Sharing the kinetic energy among the terms of the potential −0.5/r + 0.5 ln r + 0.25√r + r²

In the continuum in three dimensions, H = −∇² + V(r) (ħ = 1, mass ½), with V(r) = −0.5/r + 0.5 ln r + 0.25√r + r². Bound the lowest level E for ℓ = 0, ℓ = 1 and ℓ = 3 by splitting H into four one-term problems. Errors, in brackets, are relative to the kinetic energy.

Bounds are rounded outwards (lower ones down, upper ones up), and the scaled levels ε are rounded down. Errors come from the printed numbers.

Give each term a share x of T = −∇². The lowest level of a sum is at least the sum of the lowest levels, which by scaling are 0.25ε/x for −0.5/r, 0.5[ε − ½ ln(0.5/x)] for 0.5 ln r, 0.25^(4/5) x^(1/5) ε for 0.25√r and √x ε for r². Each ε is the level for coefficients of unit size. It depends on λ, where the centrifugal term is (λ² − ¼)/r². For −1/r, ε = −1/(1 + 2λ)². For r², ε = 2 + 2λ. Validated node counts bound ε from below in the other cases. The best shares make ⟨T⟩ equal in the pieces' own ground states. Next, λ²/r² can have its own shares y, so that a piece's kinetic part is proportional to x(−d²/dr² − 1/(4r²)) + yλ²/r², and its own λ is λ√(y/x). The best y make the pieces agree on ⟨1/r²⟩ too. Moments are uncertified, as is a piece's slack, which is its energy in the true state minus its lowest level. Errors are measured from the middle of the true level's interval.

For ℓ = 0, λ = 0.5, and the true level has 2.62695 < E < 2.62696, ⟨T⟩ ≈ 1.86 and ⟨1/r²⟩ ≈ 2.75. With ε = −0.25, 1.04433, 1.83339 and 3, equal shares give −0.250 + 0.349 + 0.458 + 1.500, or E ≥ 2.05 (31%), and ⟨T⟩ ≈ 1.00, 1.00, 0.367 and 3.00. Shares 0.183, 0.134, 0.0328 and 0.6502 give −0.3415 + 0.1930 + 0.3053 + 2.4190, or E ≥ 2.575 (2.8%), with ⟨T⟩ ≈ 1.87, 1.87, 1.86 and 1.86, and ⟨1/r²⟩ ≈ 3.73, 3.03, 2.83 and 2.48. With both kinds of share:
term | x | y | own λ | ε | level | ⟨1/r²⟩ | share of slack
−0.5/r | 0.11 | 0.292 | 0.81464 | −0.144653 | −0.3288 | 2.79 | 61%
0.5 ln r | 0.12 | 0.158 | 0.57373 | 1.10257 | 0.1945 | 2.79 | 16%
0.25√r | 0.032 | 0.034 | 0.51539 | 1.84194 | 0.3053 | 2.78 | 1%
r² | 0.738 | 0.516 | 0.41809 | 2.83617 | 2.4365 | 2.78 | 22%
This sums to E ≥ 2.607 (1.1%), so y removes 62% of the error. The radial function exp(−½(r/b)²) has ⟨H⟩ ≈ 1.5/b² − 0.56419/b + 0.00912249 + 0.5 ln b + 0.259263√b + 1.5b². At b = 0.902 that is 1.8436 − 0.6255 − 0.0424 + 0.2462 + 1.2204, so E ≤ 2.643 (0.86%). The radial function exp(−½(r/b)^1.8) has ⟨H⟩ ≈ 1.24122/b² − 0.524492/b + 0.0504904 + 0.5 ln b + 0.270777√b + 1.82293b². At b = 0.818 that is 1.85499 − 0.64119 − 0.04996 + 0.24490 + 1.21977, so E ≤ 2.6286 (0.088%).

For ℓ = 1, λ = 1.5, and the true level has 5.071859 < E < 5.071860, ⟨T⟩ ≈ 2.78 and ⟨1/r²⟩ ≈ 0.761. With ε = −0.0625, 1.64114, 2.30049 and 5, equal shares give −0.063 + 0.647 + 0.575 + 2.500, or E ≥ 3.65 (51%), and ⟨T⟩ ≈ 0.250, 1.00, 0.460 and 5.00. Shares 0.075, 0.0899, 0.0264 and 0.8087 give −0.2083 + 0.3916 + 0.3669 + 4.4964, or E ≥ 5.046 (0.93%), with ⟨T⟩ ≈ 2.78, 2.78, 2.78 and 2.78, and ⟨1/r²⟩ ≈ 0.926, 0.835, 0.804 and 0.741. With both kinds of share:
term | x | y | own λ | ε | level | ⟨1/r²⟩
−0.5/r | 0.029 | 0.0993 | 2.7757 | −0.0232993 | −0.20086 | 0.762
0.5 ln r | 0.063 | 0.107 | 1.9548 | 1.82761 | 0.39594 | 0.760
0.25√r | 0.022 | 0.0293 | 1.7311 | 2.39015 | 0.36750 | 0.762
r² | 0.886 | 0.7644 | 1.3933 | 4.78653 | 4.50544 | 0.763
This sums to E ≥ 5.0680 (0.14%), so y removes 85% of the error. The radial function r exp(−½(r/b)^1.9) has ⟨H⟩ ≈ 2.237005/b² − 0.358256/b + 0.201504 + 0.5 ln b + 0.3105454√b + 2.7963668b². At b = 0.898 that is 2.774050 − 0.398949 + 0.147711 + 0.294282 + 2.255001, so E ≤ 5.07210 (0.0087%).

For ℓ = 3, λ = 3.5, and the true level has 9.432764 < E < 9.432765, ⟨T⟩ ≈ 4.74 and ⟨1/r²⟩ ≈ 0.303. With ε = −0.015625, 2.28414, 2.95445 and 9, equal shares give −0.016 + 0.969 + 0.739 + 4.500, or E ≥ 6.19 (68%), and ⟨T⟩ ≈ 0.0625, 1.00, 0.591 and 9.00. Shares 0.0287, 0.0527, 0.0185 and 0.9001 give −0.1361 + 0.5796 + 0.4388 + 8.5386, or E ≥ 9.420 (0.27%), with ⟨T⟩ ≈ 4.74, 4.74, 4.74 and 4.74, and ⟨1/r²⟩ ≈ 0.339, 0.322, 0.315 and 0.301. With both kinds of share:
term | x | y | own λ | ε | level | ⟨1/r²⟩
−0.5/r | 0.0089 | 0.0333 | 6.7701 | −0.00472998 | −0.132865 | 0.303
0.5 ln r | 0.032 | 0.0585 | 4.7323 | 2.54071 | 0.583137 | 0.303
0.25√r | 0.013 | 0.02 | 4.3412 | 3.17346 | 0.439212 | 0.303
r² | 0.9461 | 0.8882 | 3.3912 | 8.78242 | 8.542455 | 0.303
This sums to E ≥ 9.43193 (0.018%), so y removes 93% of the error. The radial function r³ exp(−½(r/b)^1.9) has ⟨H⟩ ≈ 3.918959/b² − 0.241642/b + 0.380557 + 0.5 ln b + 0.368703√b + 5.169914b². At b = 0.909 that is 4.742889 − 0.265833 + 0.332852 + 0.351527 + 4.271802, so E ≤ 9.43324 (0.010%).